Magnetization steps of spins 3/2 on a 10-site fragment of the face-centred cubic lattice

All 10 sites have spin s = 3/2. H = Σ J Sᵢ·Sⱼ over 15 bonds:
J = 1 on 1–2, 1–3, 2–3, 3–5, 3–6, 3–7, 4–5, 4–8, 5–6, 5–8, 6–7, 6–8, 8–9, 8–10, 9–10
Bound the lowest energy E(S) of each total spin. With M the total Sᶻ, which M are provably the ground state's in H − hM?

Bounds on E(S) are rounded outwards (lower ones down, upper ones up), and the largest ε is rounded up. Gaps, steps and percentages come from the printed numbers.

The polarized state has E(15) = 15×2.25 = 33.75. A magnon Σ uᵢS⁻ᵢ lowers this by ε if εuᵢ = Σⱼ J sⱼ(uᵢ − uⱼ). Here Σⱼ J sⱼ is 3 on {1,2,4,7,9,10}, 7.5 on {3,8} and 6 on {5,6}, which leads to ε(ε − 9/2)²(ε³ − (33/2)ε² + (297/4)ε − 675/8)(ε⁴ − (39/2)ε³ + (477/4)ε² − (1863/8)ε + 891/8) = 0. The largest ε is the top root of ε³ − (33/2)ε² + (297/4)ε − 675/8, just under 9.805. With each spin split into 2s spins 1/2, magnons are bosons whose hard cores and SᶻSᶻ repulsion (J > 0) only raise the energy, so E(15 − k) ≥ 33.75 − 9.805k, and ε is the saturation field.

For S = 9, split H − 5.6M into solvable pieces, whose minima add up to a lower bound. S(A) sums the spins on the sites A, and a ⊗ b → c gives the sizes of two spins and of their sum. M′ is a piece's own M:
  0.8 S₁·S₂ − 2.4M′ is least at 3/2 ⊗ 3/2 → 2: 0.8×(−0.75) − 2.4×2 = −5.4; likewise S₉·S₁₀
  0.6 S₄·S₅ − 1.8M′ is least at 3/2 ⊗ 3/2 → 2: 0.6×(−0.75) − 1.8×2 = −4.05; likewise S₆·S₇
  −0.2 S₅·S₆ is least at 3/2 ⊗ 3/2 → 3: 0.2×(−2.25) = −0.45
  0.2 S₃·S(1,5) − 0.3M′ is least at 3/2 ⊗ 3 → 3/2: 0.2×(−6) − 0.3×(3/2) = −1.65; likewise S₃·S(2,5), S₈·S(6,9) and S₈·S(6,10)
  0.6 S₃·S(1,2,7) − 2.4M′ is least at 3/2 ⊗ 9/2 → 3: 0.6×(−8.25) − 2.4×3 = −12.15; likewise S₈·S(4,9,10)
  0.1 S(1,2,3)² − 0.5M′ is least at spin 3/2: 0.1×3.75 − 0.5×(3/2) = −0.375; likewise S(8,9,10)²
  0.3 S(3,5,6)² − 1.1M′ is least at spin 3/2: 0.3×3.75 − 1.1×(3/2) = −0.525; likewise S(5,6,8)²
  0.2 S(3,6,7)² − M′ is least at spin 3/2: 0.2×3.75 − 1×(3/2) = −0.75; likewise S(4,5,8)²
Bonds in several pieces get their full J: 0.8 + 0.2 = 1 on 1–2; 0.6 + 2×0.2 = 1 on 1–3, 3–5; 0.6 + 0.4 = 1 on 3–6, 3–7, 4–5; 2×0.6 − 0.2 = 1 on 5–6 (and bonds equivalent by symmetry). The pieces' fields total 2×2.4 + 0.5 + 0.3 = 5.6 on 1, 2, 9, 10; 2.4 + 1.1 + 1 + 0.5 + 2×0.3 = 5.6 on 3, 8; 2.4 + 1.8 + 1 = 5.2 on 4, 7; 1.8 + 2×1.1 + 1 + 2×0.3 = 5.6 on 5, 6. The field missing on single spins costs at most 2×0.4×(3/2) = 1.2. Subtract the squares' s(s+1) terms, 13.5. The sum is −2×5.4 − 2×4.05 − 0.45 − 4×1.65 − 2×12.15 − 2×0.375 − 2×0.525 − 2×0.75 − 1.2 − 13.5 = −68.25, so at M = S, E(S) ≥ −68.25 + 5.6S.

A moment bound minimizes ⟨H⟩ requiring only ⟨O†O⟩ ≥ 0 for spin polynomials O of a given degree (at degree 3, scalars and vectors on connected sites), and that S² acts as S(S+1) in the moments used. From degree 2 it also uses two facts about a sector's lowest state: ⟨[H, Sᵢ·Sⱼ×Sₖ]⟩ = 0, and ⟨[O, [H, O]]⟩ ≥ 0 for O = Σ c Sᵢ·Sⱼ. At S = 9 the sizes are 17 (<0.1 s), 290 (0.3 s) and 1157 (2 s) moments. Certified bounds on E(S), with the pieces retuned for each S:
S | multiplets | magnons ≥ | pieces ≥ | degree 1 ≥ | degree 2 ≥ | degree 3 ≥ | trial ≤
14 | 9 | 23.945 | 23.000 | 4.012 | 23.830 | 23.945 | 23.946
13 | 45 | 14.140 | 12.583 | −4.548 | 14.728 | 14.892 | 14.898
12 | 165 | 4.335 | 3.500 | −12.429 | 6.401 | 6.587 | 6.607
11 | 485 | −5.470 | −4.505 | −19.181 | −1.193 | −1.012 | −0.993
10 | 1197 | −15.275 | −11.591 | −22.011 | −8.089 | −7.946 | −7.912
9 | 2553 | −25.080 | −17.604 | −24.076 | −14.285 | −14.266 | −14.264
8 | 4785 | −34.885 | −21.546 | −25.778 | −16.950 | −16.832 | −16.824
7 | 7965 | −44.690 | −24.000 | −27.202 | −18.952 | −18.763 | −18.578
6 | 11,845 | −54.495 | −25.875 | −28.356 | −20.618 | −20.394 | −20.125
5 | 15,753 | −64.300 | −27.750 | −29.248 | −21.989 | −21.745 | −21.666
4 | 18,657 | −74.105 | −28.750 | −29.886 | −23.078 | −22.825 | −22.754
3 | 19,425 | −83.910 | −29.750 | −30.279 | −23.895 | −23.645 | −23.372
2 | 17,225 | −93.715 | −29.750 | −30.433 | −24.447 | −24.215 | −23.958
1 | 11,925 | −103.520 | −29.750 | −30.359 | −24.737 | −24.549 | −24.497
0 | 4269 | −113.325 | −29.750 | −30.001 | −24.796 | −24.674 | −24.663

Relative to the spectrum's width, about 33.75 + 24.663 = 58.413, the worst gaps to the trial energies are 152% for magnons (at S = 0), 11% for pieces (at S = 3), 34% for degree 1 (at S = 14), 0.90% for degree 2 (at S = 3) and 0.47% for degree 3 (at S = 3).

M = S is lowest wherever its trial energy − hS is below the lower bound − hS′ of every other spin S′. That proves these steps below saturation:
  M = 0 between h = 0 and −24.549 + 24.663 = 0.114
  M = 1 between h = −24.497 + 24.674 = 0.177 and −24.215 + 24.497 = 0.282
  M = 4 between h = −22.754 + 23.645 = 0.891 and −21.745 + 22.754 = 1.009
  M = 5 between h = −21.666 + 22.825 = 1.159 and −20.394 + 21.666 = 1.272
  M = 8 between h = −16.824 + 18.763 = 1.939 and −14.266 + 16.824 = 2.558
  M = 9 between h = −14.264 + 16.832 = 2.568 and −7.946 + 14.264 = 6.318
  M = 10 between h = −7.912 + 14.266 = 6.354 and −1.012 + 7.912 = 6.9
  M = 11 between h = −0.993 + 7.946 = 6.953 and 6.587 + 0.993 = 7.58
  M = 12 between h = 6.607 + 1.012 = 7.619 and 14.892 − 6.607 = 8.285
  M = 13 between h = 14.898 − 6.587 = 8.311 and 23.945 − 14.898 = 9.047
  M = 14 between h = 23.946 − 14.892 = 9.054 and 33.75 − 23.946 = 9.804
The widest of these, at 3/5 of the full M, spans 38% of the saturation field. The table leaves M = 2, 3, 6 and 7 undecided.